Rotating before bounding: the transverse-field Ising model on a triangle

Each site has a spin ½ with Pauli matrices X, Y, Z, and a string is a product of these. Enclose the lowest eigenvalue E₀ of
  (a) H = −3Z₁Z₂ − Z₁Z₃ − Z₂Z₃ − 3X₁ − 3X₂ − 3X₃
  (b) H = 4Z₁Z₂ + 2Z₁Z₃ + 4Z₂Z₃ − 3X₁ − 3X₂ − 3X₃

Bounds, including intermediate ones, are rounded outwards (lower ones down, upper ones up). Percentages come from the rounded numbers as printed.

(a) A sum Σ aP of mutually anticommuting strings squares to Σ a², so it is at least −√(Σ a²). Splitting the terms into such groups,
  −3X₁ − 3Z₁Z₂ ≥ −√(9 + 9) = −3√2
  −3X₂ − Z₂Z₃ ≥ −√(9 + 1) = −√10
  −3X₃ − Z₁Z₃ ≥ −√(9 + 1) = −√10
and E₀ ≥ −3√2 − 2√10 ≥ −10.5672.

A unitary U = exp(iθG/2) keeps the spectrum but changes this bound, so G and θ can be chosen to improve it. A string P that anticommutes with G becomes U†PU = cP + i·sPG, where c = cos θ and s = sin θ. G = Y₁Z₂ with c = 0.6, s = 0.8 sends
  −3Z₁Z₂ → −1.8Z₁Z₂ − 2.4X₁, −Z₁Z₃ → −0.6Z₁Z₃ − 0.8X₁Z₂Z₃, −3X₁ → −1.8X₁ + 2.4Z₁Z₂, −3X₂ → −1.8X₂ − 2.4Y₁Y₂
and gives H′ = 0.6Z₁Z₂ − 4.2X₁ − 0.6Z₁Z₃ − 0.8X₁Z₂Z₃ − Z₂Z₃ − 1.8X₂ − 2.4Y₁Y₂ − 3X₃.

Grouping again,
  −4.2X₁ − 2.4Y₁Y₂ − 0.6Z₁Z₃ ≥ −4.875
  −1.8X₂ + 0.6Z₁Z₂ − 0.8X₁Z₂Z₃ ≥ −2.06
  −3X₃ − Z₂Z₃ ≥ −3.163
so E₀ ≥ −10.098.

For an upper bound, use the original H and take the state (unnormalized, with Z = 1 on ↑):
  6|↑↑↑⟩ + 4|↑↑↓⟩ + 3|↑↓↑⟩ + 3|↑↓↓⟩ + 3|↓↑↑⟩ + 3|↓↑↓⟩ + 4|↓↓↑⟩ + 6|↓↓↓⟩ on sites 1, 2 and 3, with ⟨X₁⟩ = ⟨X₂⟩ = 6/7, ⟨X₃⟩ = 33/35, ⟨Z₁Z₂⟩ = 17/35, ⟨Z₁Z₃⟩ = ⟨Z₂Z₃⟩ = 2/7
This gives ⟨H⟩ = −3·(17/35) − 2/7 − 2/7 − 3·(6/7) − 3·(6/7) − 3·(33/35) = −10.

Hence −10.098 ≤ E₀ ≤ −10, a gap of 0.98% of the trial energy's depth below the spectrum's mean (at 0). Numerically (uncertified) E₀ ≈ −10.0000, so the lower bound has all of the slack.

(b) Grouping the terms,
  −3X₁ + 4Z₁Z₂ ≥ −√(9 + 16) = −5
  −3X₂ + 4Z₂Z₃ ≥ −√(9 + 16) = −5
  −3X₃ + 2Z₁Z₃ ≥ −√(9 + 4) = −√13
and E₀ ≥ −10 − √13 ≥ −13.6056.

G = Y₁Z₂ with c = 0.6, s = −0.8 sends
  4Z₁Z₂ → 2.4Z₁Z₂ − 3.2X₁, 2Z₁Z₃ → 1.2Z₁Z₃ − 1.6X₁Z₂Z₃, −3X₁ → −1.8X₁ − 2.4Z₁Z₂, −3X₂ → −1.8X₂ + 2.4Y₁Y₂
and gives H′ = −5X₁ + 1.2Z₁Z₃ − 1.6X₁Z₂Z₃ + 4Z₂Z₃ − 1.8X₂ + 2.4Y₁Y₂ − 3X₃.

Grouping again,
  −5X₁ + 2.4Y₁Y₂ + 1.2Z₁Z₃ ≥ −5.675
  −1.8X₂ − 1.6X₁Z₂Z₃ ≥ −2.409
  −3X₃ + 4Z₂Z₃ ≥ −5
so E₀ ≥ −13.084.

For an upper bound, use the original H and take the state:
  |↑↑↑⟩ + 2|↑↑↓⟩ + 3|↑↓↑⟩ + 2|↑↓↓⟩ + 2|↓↑↑⟩ + 3|↓↑↓⟩ + 2|↓↓↑⟩ + |↓↓↓⟩ on sites 1, 2 and 3, with ⟨X₁⟩ = ⟨X₃⟩ = 8/9, ⟨X₂⟩ = 7/9, ⟨Z₁Z₂⟩ = ⟨Z₂Z₃⟩ = −4/9, ⟨Z₁Z₃⟩ = 1/9
This gives ⟨H⟩ = 4·(−4/9) + 2·(1/9) + 4·(−4/9) − 3·(8/9) − 3·(7/9) − 3·(8/9) = −11.

Hence −13.084 ≤ E₀ ≤ −11, a gap of 19% of the trial energy's depth below the spectrum's mean (at 0). Numerically E₀ ≈ −11.0000, so the lower bound has all of the slack.